The three lowest ³Pᵉ levels of O⁶⁺, with the repulsion screened at κ = 4

Two electrons move in continuous space around a fixed nucleus of charge 8. In atomic units,
H = p₁²/2 + p₂²/2 − 8/r₁ − 8/r₂ + exp(−4r₁₂)/r₁₂.
The ³Pᵉ sector has L = 1, even parity and antisymmetry in the positions of 1 and 2. It has no s orbitals, so its continuum starts at E∞ = −8, the 2p energy of O⁷⁺. Enclose its lowest levels E₁ ≤ E₂ ≤ E₃, relative to the binding energies Bₖ = E∞ − Eₖ, taking the bound on E₄ from a homotopy.

Bounds and the final ranges are rounded outwards (lower ends down, upper ends up), but Ritz values along the path to the nearest. Gaps, shortfalls and margins come from the printed numbers, unless stated otherwise.

The start. Dropping exp(−4r₁₂)/r₁₂ leaves the hydrogenic H(0), whose lowest ³Pᵉ levels are at least −16.000 (2p²), −11.556 (2p3p), −10.000 (2p4p), −9.280 (2p5p), −8.889 (2p6p), −8.654 (2p7p), −8.500 (2p8p) and −8.396 (2p9p).

The homotopy. H(t) = H(0) + t × exp(−4r₁₂)/r₁₂ increases with t, so a lower bound on a level holds for all later t. Each step picks a t at which level j is still under the known bound ρ on level j + 1, and bounds level j by Temple's inequality, Eⱼ ≥ ⟨H⟩ − σ²/(ρ − ⟨H⟩), for a function of 101 terms with variance σ². It starts from H(0)'s level 5, and rounds each bound down:
t | known | ⟨H(t)⟩ | σ² | new
1 | E₅ ≥ −8.889 | −9.2719 | 5.76e-5 | E₄ ≥ −9.273
So the index falls from 5 to 4, and that level's Ritz value at t = 1 is −9.272.

The lowest Ritz values along the path, in the homotopy's space of 101 terms:
t | E₁ | E₂ | E₃ | E₄
0 | −16.000 | −11.556 | −10.000 | −9.280
0.25 | −15.971 | −11.545 | −9.996 | −9.278
0.5 | −15.942 | −11.534 | −9.992 | −9.276
0.75 | −15.913 | −11.523 | −9.988 | −9.274
1 | −15.885 | −11.512 | −9.984 | −9.272

Temple and Lehmann. Take the bound on E₄ as ρ = −9.273. No level lies between E₃ and ρ, so (H − E₃)(H + 9.273) ≥ 0. Any ψ with ⟨H⟩ < −9.273 and variance σ² then gives E₃ ≥ ⟨H⟩ − σ²/(−9.273 − ⟨H⟩). Temple's bound uses the third Rayleigh–Ritz function, and Lehmann's the function that maximizes the right-hand side, among
ψ = AP(Ω) exp(−4r₁ − 1.8r₂) + AP(Ω − 2) exp(−6r₁ − 6r₂) − (1 ↔ 2),
where wⱼ = xⱼ + iyⱼ, A = w₁z₂ − z₁w₂, and each P(n) is any polynomial of degree n in r₁, r₂, r₁₂ (absent for n < 0). The table gives the Ritz upper bound, that function's variance, the two lower bounds, and the gap from Lehmann to Ritz.
Ω | terms | Ritz | σ² | Temple | Lehmann | gap/B₃ | seconds
1 | 4 | −6.5 | 18.2 | – | – | – | 0.04
2 | 11 | −9.960 | 0.122 | −10.14 | −10.003 | 0.022 | 0.1
3 | 23 | −9.98329 | 0.00573 | −9.9914 | −9.9864 | 0.0016 | 0.2
4 | 42 | −9.98363 | 3.36e-4 | −9.98411 | −9.98401 | 1.9e-4 | 0.4
5 | 69 | −9.9836389 | 5.35e-5 | −9.983715 | −9.983691 | 2.6e-5 | 0.8
6 | 106 | −9.9836393 | 1.10e-5 | −9.983655 | −9.9836486 | 4.7e-6 | 2
7 | 154 | −9.9836394 | 2.28e-6 | −9.9836427 | −9.9836413 | 9.6e-7 | 4
Up to Ω = 1 the Ritz value exceeds −9.273, so no lower bound is given. Interval arithmetic certifies −9.9836413 ≤ E₃ ≤ −9.9836394, and the upper bound gives the scale B₃ ≈ 1.984.

A certificate of 10 terms:
ψ = (1 − 2.166r₂ + 1.187r₂² − 0.2099r₂³ + 0.02288r₂⁴) A exp(−4r₁ − 1.8r₂) + (−0.04368 − 0.2939r₂ + 0.2253r₁₂ + 0.8244r₂r₁₂ − 0.2816r₁₂²) A exp(−6r₁ − 6r₂) − (1 ↔ 2)
has ⟨H⟩ ≈ −9.96110 and σ² ≈ 0.0165. Subtracting 0.0165/0.6881 gives E₃ ≥ −9.9851, which is 7.4e-4 B₃ short of the upper bound. Refitting without each term in turn, with unrounded coefficients, multiplies the shortfall by 11, 12, 19, 2.9, 1.4, 1.1, 1.2, 1.8, 1.6, 1.7.

What mattered for E₃. With the space at Ω = 6 restricted in one way at a time, the unrounded bounds lie this far from the unrounded Ritz value at Ω = 7, in units of B₃:
restriction | terms | Ritz above | Lehmann below
full space | 106 | 4.0e-8 | 4.6e-6
without exp(−6r₁ − 6r₂) | 84 | 1.2e-5 | 4.1e-4
no r₁₂ in P | 37 | 5.9e-5 | 8.4e-4
even powers of r₁₂ in P | 64 | 1.4e-5 | 7.1e-4
P linear in r₁₂ | 64 | 5.5e-6 | 4.4e-4
P quadratic in r₁₂ | 83 | 7.1e-7 | 9.8e-5

Level 2. The lower bound on E₃, rounded down, now serves as ρ = −9.99, with
ψ = AP(Ω) exp(−4r₁ − 3r₂) + AP(Ω − 2) exp(−6r₁ − 6r₂) − (1 ↔ 2).
Ω | terms | Ritz | σ² | Temple | Lehmann | gap/B₂ | seconds
1 | 4 | −11.425 | 0.539 | −11.81 | −11.78 | 0.10 | 0.03
2 | 11 | −11.5114 | 0.0191 | −11.524 | −11.5174 | 0.0017 | 0.08
3 | 23 | −11.5122 | 0.00320 | −11.5144 | −11.5137 | 4.3e-4 | 0.2
4 | 42 | −11.51227 | 5.42e-4 | −11.51263 | −11.51254 | 7.7e-5 | 0.4
5 | 69 | −11.512277 | 7.68e-5 | −11.512328 | −11.512316 | 1.1e-5 | 0.8
6 | 106 | −11.51227773 | 9.41e-6 | −11.5122840 | −11.5122824 | 1.3e-6 | 2
So −11.5122824 ≤ E₂ ≤ −11.51227773, and the upper bound gives the scale B₂ ≈ 3.512.

A certificate of 9 terms:
ψ = (1 − 0.452r₁ − 1.48r₂² + 0.209r₁r₂ + 0.121r₂³) A exp(−4r₁ − 3r₂) + (0.201 + 0.323r₁₂ + 1.12r₂r₁₂ − 0.475r₁₂²) A exp(−6r₁ − 6r₂) − (1 ↔ 2)
has ⟨H⟩ ≈ −11.50823 and σ² ≈ 0.00958. Subtracting 0.00958/1.51823 gives E₂ ≥ −11.5146, which is 6.6e-4 B₂ short of the upper bound. Refitted without each term in turn, the shortfall grows by factors of 99, 6.5, 46, 3.2, 2.0, 2.7, 2.1, 1.8, 2.4.

Where the slack in E₂ is. By quadrature, each range of the larger distance holds these shares of the Ritz function's probability and variance:
max(r₁, r₂) | probability at Ω = 5 | σ² at Ω = 2 | σ² at Ω = 5
below 0.2 | < 0.1% | 10.3% | 1.0%
0.2 to 0.7 | 13.5% | 60.9% | 70.2%
0.7 to 2 | 63.9% | 20.9% | 27.6%
2 to 4 | 22.5% | 7.8% | 1.2%
above 4 | 0.1% | 0.1% | < 0.1%

Level 1. The lower bound on E₂, rounded down, now serves as ρ = −11.52, with
ψ = AP(Ω) exp(−4r₁ − 4r₂) + AP(Ω − 2) exp(−8.8r₁ − 8.8r₂) − (1 ↔ 2).
Ω | terms | Ritz | σ² | Temple | Lehmann | gap/B₁ | seconds
0 | 1 | −15.8815 | 0.0735 | −15.899 | −15.899 | 0.0022 | 0.02
1 | 3 | −15.88423 | 0.0270 | −15.8905 | −15.8891 | 6.2e-4 | 0.03
2 | 8 | −15.88465 | 0.00915 | −15.8868 | −15.8861 | 1.8e-4 | 0.09
3 | 16 | −15.88474 | 0.00230 | −15.88527 | −15.88508 | 4.3e-5 | 0.2
5 | 47 | −15.8847602 | 7.37e-5 | −15.884778 | −15.884771 | 1.4e-6 | 0.6
So −15.884771 ≤ E₁ ≤ −15.8847602, and the upper bound gives the scale B₁ ≈ 7.885.

A certificate of 8 terms:
ψ = (1 + 0.16r₁₂ + 0.087r₂² − 0.038r₁r₂ + 0.068r₂r₁₂ − 0.14r₁₂² − 0.054r₂²r₁₂ + 0.038r₁₂³) A exp(−4r₁ − 4r₂) − (1 ↔ 2)
has ⟨H⟩ ≈ −15.884696 and σ² ≈ 0.00204. Subtracting 0.00204/4.364696 gives E₁ ≥ −15.88517, which is 5.2e-5 B₁ short of the upper bound. Refitted without each term in turn, the shortfall grows by factors of 670, 12, 1.9, 1.4, 1.2, 6.4, 1.2, 3.2.

Uncertified moments of three trial functions for E₁, where a cusp is the mean logarithmic slope of ψ/A at contact:
function | Ritz, Ω = 2 | Lehmann, Ω = 2 | Ritz, Ω = 5
⟨r₁⟩ = ⟨r₂⟩ | 0.6320 | 0.6333 | 0.6319
⟨r₁₂⟩ | 0.9148 | 0.9163 | 0.9148
⟨1/r₁₂⟩ | 1.292 | 1.289 | 1.292
cusp in r₁ (Kato's value: −4) | −3.975 | −3.994 | −3.996
cusp in r₁₂ (Kato's value: 0.25) | 0.0879 | 0.123 | 0.234

What the starting level buys:
start at t = 0 | steps in t | E₄ ≥ | margin over E₃'s upper bound, in B₃
E₄ ≥ −9.28 | none | −9.28 | 0.35
E₅ ≥ −8.889 | 1 | −9.273 | 0.36
E₆ ≥ −8.654 | 1, 1 | −9.273 | 0.36
E₇ ≥ −8.5 | 1, 1, 1 | −9.273 | 0.36
E₈ ≥ −8.396 | 1, 1, 1, 1 | −9.273 | 0.36

What follows. One unit of energy is about 27.211 eV, and the approximate values come from the lower ends. The last 2 columns show how far each lower bound falls short of the best upper one, divided by that level's scale.
k | Bₖ | ≈ Bₖ in eV | H(0) | Lehmann
1 | 7.8847602 to 7.8847710 | 215 | 0.015 | 1.4e-6
2 | 3.51227773 to 3.51228240 | 95.6 | 0.012 | 1.3e-6
3 | 1.9836394 to 1.9836413 | 54.0 | 0.0082 | 9.6e-7
The fourth ³Pᵉ level is bound by at most 1.3.